Proving the ground-state spin of ions of spin 1 and 3/2 joined by a ligand at 95° as the hopping varies

The cluster has seven orbitals and nine electrons, with model parameters in eV:
- ion A: orbitals d₁ and d₂ at ε = −6; U = 6, J = 1
- ligand L: orbitals x and y at ε = −6; U = 4, J = 1.2
- ion B: orbitals d₁, d₂ and d₃ at ε = −10; U = 6, J = 1
Each atom has Σ εᵢnᵢ + U Σ nᵢ↑nᵢ↓, plus Kanamori's (U − 5J/2)nᵢnⱼ − 2J Sᵢ·Sⱼ + J(c†ᵢ↑c†ᵢ↓cⱼ↓cⱼ↑ + h.c.) for each pair of its orbitals. The hopping −t Σσ (c†ᵢσ cⱼσ + h.c.) has t = 1.11 for A(d₁)–L(x); t = −1.11 for B(d₁)–L(x); t = 1.01 for A(d₁)–L(y) and B(d₁)–L(y).

Let H(λ) be this Hamiltonian with every hopping multiplied by λ. E(S) is the finite model's lowest energy with nine electrons and total spin S. Which spin is lowest at each point of 1.6 ≤ λ ≤ 2.4?

Lower bounds are rounded down, intervals where the spin is proved are rounded inwards, and those that contain a crossing outwards. Percentages come from the printed intervals.

Values on a grid prove nothing in between, but each E is a minimum of functions linear in λ, and so is concave. It therefore lies above the chord through any two lower bounds, between their points, and below the straight line ⟨H(λ)⟩ of any one trial state, whose slope is that state's hopping energy per unit λ. The lower bounds below come from verified Cholesky factorizations (the numbers of multiplets are 224 for S = 3/2 and 21 for S = 5/2; 0.3 s in all), and the lines from the lowest state at each point, rounded upwards.

λ | E(3/2) ≥ | line above E(3/2) | E(5/2) ≥ | line above E(5/2) | other spins ≥
1.6 | −44.2152 | −40.598 − 2.2606λ | −44.2353 | −40.5768 − 2.2864λ | −44.2028
2 | −45.1604 | −40.2553 − 2.4525λ | −45.1907 | −40.2358 − 2.4773λ | −45.1412
2.1 | −45.4076 | −40.1788 − 2.4898λ | −45.4403 | −40.1608 − 2.514λ | −45.3867
2.2 | −45.6657 | −37.3451 − 3.782λ | −45.6934 | −40.0895 − 2.5471λ | −45.6358
2.4 | −46.4296 | −37.1783 − 3.8546λ | −46.2088 | −39.9575 − 2.6046λ | −46.1436

The lines above E(5/2) from λ = 1.6 and 2 meet at λ ≈ 1.786276, at a height of −44.6609. The nearest rival chord, under E(3/2), is at −44.6554 there and clears both ends too, so S = 5/2 on that whole interval. Between λ = 2.2 and 2.4, the chord under E(3/2) minus the line −40.0895 − 2.5471λ above E(5/2) goes from 0.02742 to −0.22706, which gives S = 5/2 from 2.2 up to 2.2215. Between λ = 2.4 and 2.2, the chord under E(5/2) minus the line −37.1783 − 3.8546λ above E(3/2) goes from 0.22054 to −0.03498, which gives S = 3/2 from 2.4 down to 2.228. The points were chosen one at a time, each near the middle of a long stretch that was still open. Using every interval's chords and the lines from its two ends, they decide this much:

point added | proved | share of the range left open
1.6 and 2.4 | S = 5/2 on (1.6, 1.641); S = 3/2 on (2.242, 2.4) | 75%
2 | S = 5/2 on (1.6, 2.043); S = 3/2 on (2.232, 2.4) | 24%
2.1 | S = 5/2 on (1.6, 2.136); S = 3/2 on (2.23, 2.4) | 12%
2.2 | S = 5/2 on (1.6, 2.2215); S = 3/2 on (2.2232, 2.4) | 0.21%

The sextet and the quartet cross somewhere in 2.2215 ≤ λ ≤ 2.2232. At λ = 2.2 their lines' slopes are −2.5471 and −3.782, so raising λ favours the quartet.